Contact forces on a line: energy bounds for AAABBB with masses 3 : 2

Particles on a continuous line, at zero total momentum, have H = Σpᵢ²/2mᵢ − Σgᵢⱼ δ(xᵢ − xⱼ), with ħ = 1, masses m_A = 3 and m_B = 2, and couplings g_AA = 0, g_AB = 2 and g_BB = 1. Like particles are bosons. Bound the bottom E of the spectrum of AAABBB, and test its stability.

Bounds given as decimals are rounded outwards (lower ones down, upper ones up), and decimal values of ε down. Percentages come from the printed numbers.

Pairs. If the kinetic energy is shared out as Σaᵢⱼpᵢⱼ², with pᵢⱼ conjugate to xᵢ − xⱼ, each attractive pair contributes at least −g²/4a. With μ the reduced mass, the naive a = 1/(10μ) drops the pairs' overall motion, and Hall and Post's a = (mᵢ + mⱼ)/(2μΣm) does not. Their optimized version also mixes spectators' momenta into each pᵢⱼ (particles are numbered alphabetically). Percentages are gaps to the best upper bound, relative to its size.
The attractive pairs AB and BB get a = (1/12, 1/10) and E ≥ 9 × (−12) + 3 × (−5/2) = −231/2 (170%), or a = (5/36, 2/15) and E ≥ 9 × (−36/5) + 3 × (−15/8) = −2817/40 (64%). With p₁₄ = (p₁ − p₄)/2 − (4/121)(p₂ + p₃) + (1/22)(p₅ + p₆) and p₄₅ = (p₄ − p₅)/2, the shares can be a = (0.19545, 0.10073), rounded down, and E ≥ −53.50 (25%).

Orderings. Cut space into the orderings of the particles, and split each contact's g into shares y and y′ for the two orderings that meet there. In one ordering, give the particles numbers u that step up by y from left to right. Completing the squares |∂ᵢΨ + 2mᵢuᵢΨ|², with Σmu shifted to 0, absorbs those shares and leaves the energy ε = −2[Σmu² − (Σmu)²/Σm], so E ≥ min ε. One choice is y = g/2. Another is Barta's, 2mᵢuᵢ = −∂ᵢ ln ψ for ψ = exp(−Σκᵢⱼ|xᵢ − xⱼ|) with κ = μg, and then ε is ψ's local energy. Mirror images are counted together.
Here κ = 0 (AA), 12/5 (AB) and 1 (BB).
ordering | ε for y = g/2 | 2mu from ψ | its ε
AAABBB | −91/5 | −36/5, −36/5, −36/5, 26/5, 36/5, 46/5 | −334/5
AABABB | −271/5 | −36/5, −36/5, 2/5, −12/5, 36/5, 46/5 | −262/5
AABBAB | −244/5 | −36/5, −36/5, 2/5, 12/5, 12/5, 46/5 | −1022/25
AABBBA | −199/5 | −36/5, −36/5, 2/5, 12/5, 22/5, 36/5 | −806/25
ABAABB | −199/5 | −36/5, −22/5, −12/5, −12/5, 36/5, 46/5 | −1238/25
ABABAB | −436/5 | −36/5, −22/5, −12/5, 12/5, 12/5, 46/5 | −38
ABABBA | −379/5 | −36/5, −22/5, −12/5, 12/5, 22/5, 36/5 | −734/25
ABBAAB | −199/5 | −36/5, −22/5, −12/5, 12/5, 12/5, 46/5 | −38
BAAABB | −79/5 | −46/5, −12/5, −12/5, −12/5, 36/5, 46/5 | −1454/25
BAABAB | −244/5 | −46/5, −12/5, −12/5, 12/5, 12/5, 46/5 | −1166/25
Halving is limited by ABABAB, where u = (0, 1, 2, 3, 4, 5) and E ≥ −2[130 − 36²/15] = −436/5 (104%). Barta's choice is limited by AAABBB, and gives E ≥ −334/5 (56%).

Best shares. Maximizing min ε, with y + y′ ≥ g at each contact, is a convex problem, whose solution is rounded here. The last column compares its multipliers with the orderings' probabilities in the best one-term trial state, each rounded so that they add up to 1.
ordering | y | ε | probability
AAABBB | 0, 0, 1.9, 0.5, 0.5 | −43.48 | 0.079 / 0.064
AABABB | 0, 1.06, 0.1, 1.57, 0.5 | −43.19 | 0.094 / 0.085
AABBAB | 0, 1.2, 0.5, 0.43, 1.31 | −43.39 | 0.098 / 0.099
AABBBA | 0, 1.33, 0.5, 0.5, 0.69 | −43.37 | 0.085 / 0.101
ABAABB | 0.3, 0.94, 0, 1.71, 0.5 | −43.33 | 0.103 / 0.099
ABABAB | 0.38, 0.8, 0.83, 0.29, 1.4 | −43.38 | 0.111 / 0.114
ABABBA | 0.47, 0.67, 1, 0.5, 0.6 | −43.36 | 0.098 / 0.117
ABBAAB | 0.51, 0.5, 1.17, 0, 1.53 | −43.33 | 0.108 / 0.114
BAAABB | 1.7, 0, 0, 1.83, 0.5 | −43.45 | 0.106 / 0.096
BAABAB | 1.62, 0, 1, 0.17, 1.49 | −43.34 | 0.118 / 0.111
So E ≥ −43.48, and with six decimals in y, E ≥ −43.36 (1.3%, 0.1 s).

Upper bounds. The state exp(−Σ c × gap between neighbours) is continuous if each rate c depends only on the two groups that the gap separates, and an ordering then has weight Π1/c, as does its mirror image.
Barta's ψ has c = 36/5 (A|AABBB), 46/5 (B|AAABB), 72/5 (AA|ABBB), 58/5 (AB|AABB), 82/5 (BB|AAAB), 108/5 (AAA|BBB) and 14 (AAB|ABB), and the weighted mean of its ε gives E ≤ −41.73. Rates (8.4, 8.6, 15, 13, 15, 20, 15) give −42.59, and a sum of six such terms gives −42.82 (4.7 s).

Result. The same method bounds the fragments, whose energies are the break-up thresholds. For the whole cluster, −43.36 ≤ E ≤ −42.82. The thresholds obey E(AABBB) ≥ −27.32, E(AAABB) ≥ −23.12, E(AABB) + E(AB) ≥ −16.78 and E(ABBB) + E(AA) ≥ −13.23, and the rest are no lower than the last, so AAABBB is stable by at least 15.